Temple's inequality for the Bose–Hubbard model on the complete bipartite graph of 2 + 3 sites

The bonds ⟨ij⟩ are 1–3, 1–4, 1–5, 2–3, 2–4, 2–5. N bosons have H = −Σ t(bᵢ†bⱼ + bⱼ†bᵢ) + Σ U nᵢ(nᵢ − 1)/2. Enclose the lowest eigenvalue E₀ for
  (a) N = 3; t = 2; U = 1
  (b) N = 3; t = 1; U = 12

Bounds on energies and overlaps are rounded outwards (lower ones down, upper ones up). Percentages come from the rounded numbers as printed.

(a) Use the symmetric wavefunction ψ of the N positions, labelled by the sites' occupations. A hop from a site with n bosons then carries a factor n. No off-diagonal element is positive, so by Perron–Frobenius some ground state is nonnegative and has every symmetry. Up to the site permutations (3 4 5), (1 2) and (3 4), the amplitudes (with their weights) are ψ₁ on 30000 (2), ψ₂ on 21000 (6), ψ₃ on 20100 (18), ψ₄ on 11100 (18), ψ₅ on 10200 (18), ψ₆ on 10110 (36), ψ₇ on 00300 (3), ψ₈ on 00210 (18), ψ₉ on 00111 (6). The weight w counts the configurations that share an amplitude, times N!/Π nᵢ!. H is symmetric for the squared norm Σ wψ², and ⟨H⟩ = Σ wψ(Hψ)/Σ wψ². On the amplitudes, H acts as
  (Hψ)₁ = 3ψ₁ − 18ψ₃
  (Hψ)₂ = ψ₂ − 6ψ₃ − 12ψ₄
  (Hψ)₃ = −2ψ₁ − 2ψ₂ + ψ₃ − 4ψ₅ − 8ψ₆
  (Hψ)₄ = −4ψ₂ − 4ψ₅ − 8ψ₆
  (Hψ)₅ = −4ψ₃ − 4ψ₄ + ψ₅ − 2ψ₇ − 4ψ₈
  (Hψ)₆ = −4ψ₃ − 4ψ₄ − 4ψ₈ − 2ψ₉
  (Hψ)₇ = −12ψ₅ + 3ψ₇
  (Hψ)₈ = −4ψ₅ − 8ψ₆ + ψ₈
  (Hψ)₉ = −12ψ₆

Delete row and column 6. What is left maps (3, 3, 2, 2, 2, 2, 1, 1) to (−27, −33, −18, −20, −22, −18, −7, 0), so none of its levels is below the smallest entry-by-entry ratio of the second vector to the first (Barta). By interlacing, the second level of these equations is at least β = −11. Then ⟨(H − E₀)(H − β)⟩ ≥ 0 gives E₀ ≥ ⟨H⟩ − σ²/(β − ⟨H⟩), for a state of variance σ² with ⟨H⟩ < β (Temple), while E₀ ≤ ⟨H⟩.

ψ = (2, 3, 2, 3, 2, 2, 1, 2, 2) has Hψ = (−30, −45, −32, −36, −28, −32, −21, −22, −24), and
  ⟨ψ|ψ⟩ = 8 + 54 + 72 + 162 + 72 + 144 + 3 + 72 + 24 = 611
  ⟨ψ|Hψ⟩ = −120 − 810 − 1152 − 1944 − 1008 − 2304 − 63 − 792 − 288 = −8481
  ⟨Hψ|Hψ⟩ = 1800 + 12150 + 18432 + 23328 + 14112 + 36864 + 1323 + 8712 + 3456 = 120177
So ⟨H⟩ = −8481/611 ≤ −13.8805 and σ² = 120177/611 − (8481/611)² ≈ 4.0201. In terms of the three sums, Temple's bound is (β⟨ψ|Hψ⟩ − ⟨Hψ|Hψ⟩)/(β⟨ψ|ψ⟩ − ⟨ψ|Hψ⟩), so E₀ ≥ [−11·(−8481) − 120177]/[−11·611 + 8481] ≥ −15.2762.

ψ = (11, 13, 10, 11, 8, 9, 6, 7, 8) has Hψ = (−147, −179, −142, −156, −116, −128, −78, −97, −108), and
  ⟨ψ|ψ⟩ = 242 + 1014 + 1800 + 2178 + 1152 + 2916 + 108 + 882 + 384 = 10676
  ⟨ψ|Hψ⟩ = −3234 − 13962 − 25560 − 30888 − 16704 − 41472 − 1404 − 12222 − 5184 = −150630
  ⟨Hψ|Hψ⟩ = 43218 + 192246 + 362952 + 438048 + 242208 + 589824 + 18252 + 169362 + 69984 = 2126094
So ⟨H⟩ = −150630/10676 ≤ −14.1092 and σ² = 2126094/10676 − (150630/10676)² ≈ 0.0771. Then E₀ ≥ [−11·(−150630) − 2126094]/[−11·10676 + 150630] ≥ −14.1341. This state's squared overlap with the ground state is at least (β − ⟨H⟩)/(β − E₀) (Eckart), and so by the lower bound at least 0.992.

Hence −14.1341 ≤ E₀ ≤ −14.1092, a gap of 0.18% of the trial energy's depth below the best unsymmetrized configuration (at 0). Numerically (uncertified) E₀ ≈ −14.1132, so the lower bound has 84% of the slack.

(b) Now
  (Hψ)₁ = 36ψ₁ − 9ψ₃
  (Hψ)₂ = 12ψ₂ − 3ψ₃ − 6ψ₄
  (Hψ)₃ = −ψ₁ − ψ₂ + 12ψ₃ − 2ψ₅ − 4ψ₆
  (Hψ)₄ = −2ψ₂ − 2ψ₅ − 4ψ₆
  (Hψ)₅ = −2ψ₃ − 2ψ₄ + 12ψ₅ − ψ₇ − 2ψ₈
  (Hψ)₆ = −2ψ₃ − 2ψ₄ − 2ψ₈ − ψ₉
  (Hψ)₇ = −6ψ₅ + 36ψ₇
  (Hψ)₈ = −2ψ₅ − 4ψ₆ + 12ψ₈
  (Hψ)₉ = −6ψ₆

Delete row and column 6. What is left maps (1, 2, 1, 4, 1, 1, 1, 1) to (27, −3, 7, −6, −1, 30, 10, 0), so β = −3/2.

ψ = (0, 1, 1, 4, 1, 3, 0, 1, 4) has Hψ = (−9, −15, −3, −16, 0, −16, −6, −2, −18), and
  ⟨ψ|ψ⟩ = 6 + 18 + 288 + 18 + 324 + 18 + 96 = 768
  ⟨ψ|Hψ⟩ = −90 − 54 − 1152 − 1728 − 36 − 432 = −3492
  ⟨Hψ|Hψ⟩ = 162 + 1350 + 162 + 4608 + 9216 + 108 + 72 + 1944 = 17622
So ⟨H⟩ = −3492/768 = −291/64 ≤ −4.5468 and σ² = 17622/768 − (3492/768)² ≈ 2.2712. Then E₀ ≥ [−(3/2)·(−3492) − 17622]/[−(3/2)·768 + 3492] = −344/65 ≥ −5.2924.

ψ = (1, 5, 3, 12, 2, 11, 0, 3, 14) has Hψ = (9, −21, −18, −58, −12, −50, −12, −12, −66), and
  ⟨ψ|ψ⟩ = 2 + 150 + 162 + 2592 + 72 + 4356 + 162 + 1176 = 8672
  ⟨ψ|Hψ⟩ = 18 − 630 − 972 − 12528 − 432 − 19800 − 648 − 5544 = −40536
  ⟨Hψ|Hψ⟩ = 162 + 2646 + 5832 + 60552 + 2592 + 90000 + 432 + 2592 + 26136 = 190944
So ⟨H⟩ = −40536/8672 = −5067/1084 ≤ −4.6743 and σ² = 190944/8672 − (40536/8672)² ≈ 0.1689. Then E₀ ≥ [−(3/2)·(−40536) − 190944]/[−(3/2)·8672 + 40536] ≥ −4.7276. This state's squared overlap with the ground state is at least 0.983.

Hence −4.7276 ≤ E₀ ≤ −4.6743, a gap of 1.1% of the trial energy's depth below the best unsymmetrized configuration (at 0). Numerically E₀ ≈ −4.6825, so the lower bound has 85% of the slack.